Ground-space overlaps and the gap of a qutrit chain with a matrix-product ground state

On an infinite chain with the states |0⟩, |1⟩, |2⟩, Ω has amplitudes ⋯A(s₁)A(s₂)⋯, where
A(0) = [[1,−1], [1,0]]
A(1) = [[1,2], [0,−1]]
A(2) = [[2,−1], [−1,−1]]
In H = Σhᵢ, each h projects 2 adjacent sites on the kernel of their density matrix in Ω. Bound the bulk gap Δ.

All bounds are rounded outwards (lower ones down, upper ones up). Percentages come from the printed bounds.

The entries of A(s₁)A(s₂) give the 2-site states that occur in Ω:
(1,1): |01⟩ + 3|02⟩ + 3|10⟩ + |11⟩ + |20⟩ + 2|21⟩ + 5|22⟩
(1,2): −|00⟩ + 3|01⟩ − |10⟩ − 3|12⟩ − 2|20⟩ + 5|21⟩ − |22⟩
(2,1): |00⟩ + |01⟩ + 2|02⟩ − |10⟩ + |12⟩ − 2|20⟩ − |21⟩ − |22⟩
(2,2): −|00⟩ + 2|01⟩ − |02⟩ + |11⟩ + |12⟩ + |20⟩ − |21⟩ + 2|22⟩
They span 4 of 9 dimensions. Products of length 2 span all 2×2 matrices and 3 sites have exactly 4 zero-energy states. So on any longer stretch those differ only by their end indices, and Ω is the infinite chain's only one.

Lower bounds. Let εₘ be the least nonzero level of m consecutive terms with open ends. Terms more than 1 apart commute, so their products are ≥ 0, and ‖h‖ ≤ 1. Squaring the block and adding its translates, as Knabe did, then gives Δ ≥ (mεₘ − 1)/(m − 1). Gosset and Mozgunov's weights j(m + 1 − j) on the terms give (35/32)(ε₅ − 1/7) at m = 5. A semidefinite program also finds a γ for which H² − γH splits into positive m-term pieces and positive distant products, so Δ ≥ γ.
m | largest matrix | εₘ ≥ | Knabe | Gosset–Mozgunov | unknowns in the program | γ | seconds
2 | 27 | 0.4347 | none | none | 15 | fails (≈ −0.015) | 0.01
3 | 81 | 0.3916 | 0.0874 | 0.127 | 276 | 0.264 | 0.2
4 | 243 | 0.3609 | 0.147 | 0.191 | 3003 | 0.2758 | 10
5 | 729 | 0.3408 | 0.176 | 0.2165 | – | not run | 0.4

The transfer map E(X) = ΣA(s)XA(s)ᵀ is [[6,−1,−1,6], [−1,−3,0,−1], [−1,0,−3,−1], [2,1,1,2]] on X₁₁,X₁₂,X₂₁,X₂₂. From (x + 3)²x(x − 8) = 0 its top eigenvalue is λ = 8, with left eigenvector L = diag(1, 1) and right R = [[17,−2], [−2,5]]. The next in modulus is −3, so the correlation length is 1.02.

Inner products of n-site ground states are entries of Eⁿ:
E²: [[50,3,3,50], [−5,9,0,−5], [−5,0,9,−5], [14,−3,−3,14]]
E³: [[394,−9,−9,394], [−49,−27,0,−49], [−49,0,−27,−49], [118,9,9,118]]
E⁴: [[3170,27,27,3170], [−365,81,0,−365], [−365,0,81,−365], [926,−27,−27,926]]
E⁵: [[25306,−81,−81,25306], [−3001,−243,0,−3001], [−3001,0,−243,−3001], [7462,81,81,7462]]
They fix δ = ‖G_XY G_YZ − G_XYZ‖, where G projects on the zero-energy states of adjacent stretches X, Y, Z. Following Fannes, Nachtergaele and Werner, cover the chain by blocks XY of m terms, s = |X| = |Z| sites apart. Each is at least εₘ(1 − G), and those projectors add up to an operator with gap at least 1 − 2δ. Averaging over the s placements gives Δ ≥ (s/m)εₘ(1 − 2δ):
2+1+2 sites: δ ≤ 0.475, Δ ≥ (2/2)·0.4347·0.05 ≥ 0.0217
2+2+2 sites: δ ≤ 0.177, Δ ≥ (2/3)·0.3916·0.646 ≥ 0.168
3+2+3 sites: δ ≤ 0.173, Δ ≥ (3/4)·0.3609·0.654 ≥ 0.177
3+3+3 sites: δ ≤ 0.0648, Δ ≥ (3/5)·0.3408·0.8704 ≥ 0.177
Nachtergaele's martingale method instead sorts an excitation by the leftmost site Z at which it leaves the ground space. If YZ has n sites and m terms, X is infinite and δ√n < 1, then Δ ≥ εₘ(1 − δ√n)²/m:
∞+2+1 sites: δ ≤ 0.175, δ√3 ≤ 0.304, Δ ≥ 0.4347·0.696²/2 ≥ 0.105
∞+3+1 sites: δ ≤ 0.0648, δ√4 ≤ 0.13, Δ ≥ 0.3916·0.87²/3 ≥ 0.0988
∞+4+1 sites: δ ≤ 0.0243, δ√5 ≤ 0.055, Δ ≥ 0.3609·0.945²/4 ≥ 0.0805
∞+5+1 sites: δ ≤ 0.00907, δ√6 ≤ 0.023, Δ ≥ 0.3408·0.977²/5 ≥ 0.0650

One site has density matrix [[43,7,30], [7,34,21], [30,21,99]]/176. A single mode Σₓe^(ikx)(Oₓ − ⟨O⟩)Ω is orthogonal to Ω, so Δ is at most its energy f/S, where f and S are the Fourier sums over all x of ⟨O₀†HOₓ⟩ and of the connected Cₓ = ⟨O₀†Oₓ⟩. Cₓ and S come from unrounded values:
O | ⟨O⟩ | C₀, C₁, C₂ | f | k | S | Δ ≤
|0⟩⟨0| | 43/176 | 0.185, −0.0377, 63/7744 | 0.1937 − 0.03103 cos k | π | 0.2860 | 0.786
|0⟩⟨1| | 7/176 | 0.192, 0.00339, −0.00726 | 0.271 + 0.00653 cos k | π/2 | 0.204 | 1.33
|0⟩⟨2| | 15/88 | 0.533, −81/1936, 0.0157 | 541/968 + (395/2904) cos k | π | 0.667 | 0.634
|1⟩⟨0| | 7/176 | 0.243, 0.00339, −0.00726 | 0.346 − (17/4356) cos k | π/2 | 0.255 | 1.36
|1⟩⟨1| | 17/88 | 0.156, −21/968, 27/15488 | 0.194 − 0.0314 cos k | π | 721/3520 | 1.11
|1⟩⟨2| | 21/176 | 0.548, −0.0718, 0.0305 | 0.575 + (501/3872) cos k | π | 0.789 | 0.565
|2⟩⟨0| | 15/88 | 0.215, −81/1936, 0.0157 | 0.196 − 0.00674 cos k | π | 0.349 | 0.581
|2⟩⟨1| | 21/176 | 0.179, −0.0718, 0.0305 | 0.1595 − 0.05158 cos k | π | 0.4201 | 0.503
|2⟩⟨2| | 9/16 | 63/256, 9/256, 0 | 637/1936 + 0.100 cos k | π | 45/256 | 1.31
Optimizing a plane wave of one tensor that replaces the A's on 1, 2, 3, 4, 5 sites (8, 24, 72, 216, 648 parameters, 3 s) gives Δ ≤ 0.2827, 0.2786, 0.2783, 0.2783, 0.2783 at k = π.

So 0.2758 ≤ Δ ≤ 0.2783, a width of 0.90% of the upper bound. Overlapping blocks reach 64% of the upper bound, and the martingale method 38%.